Rydberg blockade on a 30-site patch of the honeycomb lattice, at detuning Δ = 2

30 atoms sit on a triangular grid of spacing 1 (dots are empty):
 .   .   .   .   1   .   .   .
   .   2   3   .   4   .   .
 .   5   .   6   7   .   8   9
   .  10  11   .  12  13   .
14  15   .  16  17   .   .   .
   .  18  19   .  20  21   .
 .  22   .  23  24   .  25  26
   .  27  28   .  29   .   .
 .   .   .   .  30   .   .   .
A radius of 1.3 blockades 34 pairs. No such pair may be doubly excited. In units of half the Rabi frequency, H = −Σ σˣᵢ − Δk on the allowed configurations, where k counts excited atoms and Δ = 2. Bound the lowest energy E₀.

Bounds, including those on Hψ/ψ, ⟨k⟩ and the cliques' levels, are rounded outwards (lower ones down, upper ones up). Widths come from the printed bounds.

Keeping the blockade only inside the cliques {1,4}, {2,3}, {5}, {6,7}, {8,9}, {10,11}, {12,13}, {14,15}, {16,17}, {18,19}, {20,21}, {22}, {23,24}, {25,26}, {27,28}, {29,30} enlarges the space, which can only lower the energy. Each clique is then a superatom whose drive grows as √size, with lowest level −(2 + √(4 + 4×2))/2 > −2.733 and −(2 + √(4 + 4×1))/2 > −2.415, so E₀ ≥ −14×2.733 − 2×2.415 = −43.092. Keeping it inside the larger parts {1…15} and {16…30}, with 1536 and 1354 states, certified diagonalization gives E₀ ≥ −19.672 − 19.359 = −39.031.

Off-diagonal elements are ≤ 0, so E₀ ≥ min Hψ/ψ for any ψ > 0 (Barta). The N(k) configurations with k excitations leave at most F(k) atoms free to be excited. Take ψ = 1.44ᵏ. Then Hψ/ψ (last column) is lowest for an excited set that leaves the most free:
k | N | F | −k/1.44 − 2k − 1.44F ≥
0 | 1 | 30 | −43.2
1 | 30 | 28 | −43.02
2 | 401 | 26 | −42.83
3 | 3159 | 24 | −42.65
4 | 16,345 | 22 | −42.46
5 | 58,582 | 20 | −42.28
6 | 149,445 | 18 | −42.09
7 | 274,504 | 16 | −41.91
8 | 363,140 | 14 | −41.72
9 | 342,783 | 12 | −41.53
10 | 226,698 | 11 | −42.79
11 | 102,266 | 9 | −42.6
12 | 30,448 | 7 | −42.42
13 | 5799 | 5 | −42.23
14 | 695 | 3 | −42.05
15 | 51 | 2 | −43.3
16 | 2 | 0 | −43.12
So this ψ gives E₀ ≥ −43.30. From above, ψ = 3.7ᵏ weights the rows by N×13.69ᵏ, mostly k = 11 (1.7%), k = 12 (6.8%), k = 13 (17.6%), k = 14 (28.9%), k = 15 (29.1%) and k = 16 (15.6%). The unrounded weights give ⟨k⟩ ≥ 14.229, so E₀ ≤ −(2 + 2/3.7)⟨k⟩ ≤ −36.14.

Now let ψ be any function of k. Barta gives E₀ ≥ −42.42 if every ratio r(k) = ψ(k+1)/ψ(k) has F(k)r(k) ≤ 42.42 − 2k − k/r(k−1). Rounding each down:
  r(0) = 42.42/30 → 1.414
  r(1) = (42.42 − 2 − 1/1.414)/28 → 1.418
  r(2) = (42.42 − 4 − 2/1.418)/26 → 1.423
  r(3) = (42.42 − 6 − 3/1.423)/24 → 1.429
  then 1.437, 1.447, 1.459, 1.476, 1.499, 1.534, 1.445, 1.423, 1.426, 1.46, 1.61, 1.551
and finally 42.42 − 32 − 16/1.551 ≈ 0.10 ≥ 0. This is a tridiagonal eigenproblem with squared off-diagonals (k+1)F(k) = 30, 56, 78, 96, 110, 120, 126, 128, 126, 120, 121, 108, 91, 70, 45, 32. Rayleigh's upper bound replaces F(k) by its mean (k+1)N(k+1)/N(k), giving 30, 53.5, 70.9, 82.8, 89.6, 91.8, 90.0, 84.7, 76.5, 66.1, 54.6, 42.9, 32.2, 23.5, 16.5, 10.0.

Barta's and Rayleigh's bounds, each optimized separately, with parameters counted after symmetry and widths relative to the 4.21 that driving provably gains below −32:
  ψ(k), from the two tridiagonal eigenvalues (16 parameters): [−42.42, −36.21], 148%
The larger parts do better from below, and narrow that to [−39.031, −36.21], 67%.

Elsewhere ψ(k) gives [−6.75, −6.41] at Δ = −4, [−21.35, −17.76] at Δ = 0 and [−321.57, −320.49] at Δ = 20. For large Δ the ends approach −16Δ − 32/Δ and −16Δ − 10.0/Δ.